Three strictly correlated electrons in a nanocrystal of 12 cubes

In continuous space, the density ρ is constant on unit cubes, listed with their lowest corners: A (1,0,0) 0.1, B (2,1,0) 0.1, C (1,0,1) 0.35, D (2,0,1) 0.3, E (1,1,1) 0.5, F (2,1,1) 0.35, G (1,2,1) 0.15, H (1,0,2) 0.25, J (2,0,2) 0.2, K (0,1,2) 0.1, L (1,1,2) 0.35, M (2,1,2) 0.25. Pairs at distance d repel with w = 1/d. V is the least mean repulsion of any plan, a joint distribution of the 3 positions with density ρ.

Bounds on V are rounded outwards (lower ones down, upper ones up). Gaps come from the printed numbers.

With ∫rρ = (5.6, 3.45, 5.45) and ∫r²ρ = 28.000, the mean d² of a pair is at most (28.000 − 72.965/3) ≈ 3.678, which would need a fixed centre of mass. As w is falling and convex in d², V ≥ 1.564.

A plan on cell centres becomes a continuous one, with the same distances, when all particles slide together across their cells. This one gives V ≤ 1.932:
probability | cells | d² | repulsion, rounded
0.1 | AFL | 3, 5, 2 | 0.577 + 0.447 + 0.707 = 1.731
0.1 | BEJ | 2, 5, 3 | 0.707 + 0.447 + 0.577 = 1.731
0.25 | CFL | 2, 2, 2 | 0.707 + 0.707 + 0.707 = 2.121
0.1 | CGM | 4, 3, 3 | 0.500 + 0.577 + 0.577 = 1.654
0.15 | DEH | 2, 2, 2 | 0.707 + 0.707 + 0.707 = 2.121
0.1 | DEM | 2, 2, 2 | 0.707 + 0.707 + 0.707 = 2.121
0.05 | DGH | 5, 2, 5 | 0.447 + 0.707 + 0.447 = 1.601
0.05 | EHM | 2, 2, 2 | 0.707 + 0.707 + 0.707 = 2.121
0.1 | EJK | 3, 2, 5 | 0.577 + 0.707 + 0.447 = 1.731

For a lower bound, take any plan and round each coordinate up or down at random, independently and without bias, to a mesh of spacing h. That adds a variance of h²/6 on average, so if w″ ≤ κ the repulsion rises by at most κh²/6 for each pair and axis, or 3κh²/2 in all. Lowering 1/d to (3c² − d²)/(2c³) for d < c makes κ = 2/c³. Whatever the plan, each cell's weight goes equally to its corners, giving node occupations m. So for any potential u on the nodes, the rounded plan costs at least the mesh bound, Σmu + min(repulsion − Σu), minimized over all their configurations. For h = 1 and c = 2.1, with an optimal u rounded:
y = 0, z = 0, x = 1, 2: m = 0.0125, 0.0125; u = 0, 0.059
y = 1, z = 0, x = 1, 2, 3: m = 0.0125, 0.025, 0.0125; u = 0.094, 0.195, 0.059
y = 2, z = 0, x = 2, 3: m = 0.0125, 0.0125; u = 0.094, 0
y = 0, z = 1, x = 1, 2, 3: m = 0.05625, 0.09375, 0.0375; u = 0.212, 0.302, 0.134
y = 1, z = 1, x = 1, 2, 3: m = 0.11875, 0.2125, 0.09375; u = 0.392, 0.485, 0.302
y = 2, z = 1, x = 1, 2, 3: m = 0.08125, 0.1375, 0.05625; u = 0.302, 0.392, 0.212
y = 3, z = 1, x = 1, 2: m = 0.01875, 0.01875; u = 0.016, 0.094
y = 0, z = 2, x = 1, 2, 3: m = 0.075, 0.1375, 0.0625; u = 0.302, 0.38, 0.212
y = 1, z = 2, x = 0, 1, 2, 3: m = 0.0125, 0.19375, 0.31875, 0.1375; u = 0.195, 0.485, 0.599, 0.38
y = 2, z = 2, x = 0, 1, 2, 3: m = 0.0125, 0.1375, 0.2, 0.075; u = 0.094, 0.392, 0.485, 0.302
y = 3, z = 2, x = 1, 2: m = 0.01875, 0.01875; u = 0.094, 0.195
y = 0, z = 3, x = 1, 2, 3: m = 0.03125, 0.05625, 0.025; u = 0.134, 0.212, 0.098
y = 1, z = 3, x = 0, 1, 2, 3: m = 0.0125, 0.0875, 0.13125, 0.05625; u = 0.059, 0.302, 0.38, 0.212
y = 2, z = 3, x = 0, 1, 2, 3: m = 0.0125, 0.05625, 0.075, 0.03125; u = 0, 0.212, 0.302, 0.134
Rounded down, Σmu is 1.0784 and the minimum is 0.3167, with particles at (1, 1, 0), (2, 1, 2) and (2, 1, 2).

Finer meshes, with upper bounds from sliding plans across cells of side h (the best of which stands for V in gap/V), give
h | nodes | c | mesh bound | 3κh²/2, rounded up | V ≥ | V ≤ | gap/V | time
1 | 42 | 2.1 | 1.395 | 0.324 | 1.071 | 1.932 | 51% | 0.04 s
1/2 | 195 | 1.8 | 1.570 | 0.129 | 1.441 | 1.732 | 17% | 0.8 s
1/3 | 532 | 1.7 | 1.615 | 0.068 | 1.547 | 1.701 | 9.1% | 15 s
None of these lower bounds beats the first one, from the moments.

Averages over the finest plan (uncertified):
one electron in | the others' centre | nearest neighbour
A, around (1.5, 0.5, 0.5) | (2.0, 1.3, 2.2) | 1.8
B, around (2.5, 1.5, 0.5) | (1.7, 1.0, 2.2) | 1.8
C, around (1.5, 0.5, 1.5) | (2.0, 1.5, 2.0) | 1.6
D, around (2.5, 0.5, 1.5) | (1.6, 1.5, 1.9) | 1.6
E, around (1.5, 1.5, 1.5) | (2.1, 0.9, 2.0) | 1.6
F, around (2.5, 1.5, 1.5) | (1.5, 1.0, 2.0) | 1.6
G, around (1.5, 2.5, 1.5) | (2.0, 0.8, 1.9) | 1.8
H, around (1.5, 0.5, 2.5) | (2.0, 1.5, 1.5) | 1.6
J, around (2.5, 0.5, 2.5) | (1.6, 1.4, 1.6) | 1.7
K, around (0.5, 1.5, 2.5) | (2.2, 1.1, 1.7) | 1.8
L, around (1.5, 1.5, 2.5) | (2.1, 0.9, 1.4) | 1.6
M, around (2.5, 1.5, 2.5) | (1.6, 1.0, 1.5) | 1.6